Two bosons on a ring with a sideways force

Two bosons (ħ = m = 1) move in the continuum on a ring of circumference 16, with −8 ≤ x ≤ 8, in the potential v(x) = −cos(πx/8). They have the Rydberg-dressed repulsion w(r) = 2/[1 + (r/2)⁶] along the chord r = (16/π)|sin(πΔx/16)|. E is the lowest level without flux. What does a flux Φ of half a quantum do?

Bounds, including those on w and one-particle levels, are rounded outwards (lower ones down, upper ones up). Tabulated gaps come from the printed numbers.

The lowest one-particle levels are:
Φ | orbital | free wavenumber | energy to first order in v | certified at least
0 | 1 | 0 | 0 + 0 | −0.809
0 | 2, 3 | ±(1/8)π | 0.077 + 0 ± 0 | −0.437, −0.087
0 | 4, 5 | ±(1/4)π | 0.308 + 0 ± 0 | 0.239, 0.533
½ | 1, 2 | ±(1/16)π | 0.019 + 0 ± 0.500 | −0.809, −0.437
Dropping w gives E ≥ −2 × 0.809 = −1.618, and w ≥ w(16/π) ≥ 0.007 raises that to −1.611.

A preliminary trial state gives E ≤ −0.85. Bazley's inequality w ≥ P[P(w + c)⁻¹P]⁻¹P − c holds for any projection P and shift c > 0. If P keeps the orbital products with energy under the cutoff −0.85 + c, all others stay at or above −0.85, and a finite matrix gives the bound. For the orbitals (1,1) alone, ⟨w⟩ ≈ 1.559 would become 1/0.5883 − 0.5 ≈ 1.200 at c = 0.5. The cutoff −0.35 keeps six states and gives −0.874. The best trial state's main configurations in the first eight orbitals have these uncertified weights.
orbitals | energy | in that matrix's lowest state | in the best trial state
(1,3) | −0.809 − 0.087 = −0.896 | 0.3707 | 0.3597
(2,2) | −2 × 0.437 = −0.874 | 0.3369 | 0.3239
(1,1) | −2 × 0.809 = −1.618 | 0.2924 | 0.2950
(2,4) | −0.437 + 0.239 = −0.198 | left out | 0.0075
(3,3) | −2 × 0.087 = −0.174 | left out | 0.0051
(1,5) | −0.809 + 0.533 = −0.276 | left out | 0.0024
(3,5) | −0.087 + 0.533 = 0.446 | left out | 0.0017
all others | – | under 0.0005 | 0.0047

Rayleigh–Ritz gives upper bounds, and gaps are relative to w's effect, 0.762.
c | cutoff | states | lower | upper | gap | time
0.5 | −0.35 | 6 | −0.874 | −0.820 | 7.1% | 70 ms
1.5 | 0.65 | 19 | −0.8591 | −0.8501 | 1.2% | 80 ms
3 | 2.15 | 47 | −0.8567 | −0.8555 | 0.16% | 80 ms
10 | 9.15 | 198 | −0.856424 | −0.856393 | 0.0041% | 0.16 s
30 | 29.15 | 610 | −0.8564188 | −0.8564179 | 0.00012% | 0.88 s
So −0.8564188 ≤ E ≤ −0.8564179. Even without w, the enclosures of the orbital energies would leave a gap of 5.2×10⁻⁷. The trial state has ⟨w⟩ ≈ 0.223 and largest natural occupations 1.257, 0.664, 0.071, 0.005.

The same method encloses the other state.
state | bound without w | main orbitals and weight | lower | upper | minus E
lowest level at Φ = ½ | −1.618 | (1,3), 36% | −0.8564077 | −0.8564069 | [0.0000102, 0.0000119]
The flux raises the ground state by between 0.0000102 and 0.0000119.

Other repulsions give:
w | ground state at Φ = 0 | at Φ = ½ | shift
0.2/[1 + (r/2)⁶] | [−1.46672, −1.46671] | [−1.46672, −1.46671] | [−0.00001, 0.00001]
0.5/[1 + (r/2)⁶] | [−1.26840, −1.26839] | [−1.26840, −1.26839] | [−0.00001, 0.00001]
1/[1 + (r/2)⁶] | [−1.04208, −1.04207] | [−1.04208, −1.04207] | [−0.00001, 0.00001]
3/[1 + (r/2)⁶] | [−0.77039, −0.77038] | [−0.77037, −0.77036] | [0.00001, 0.00003]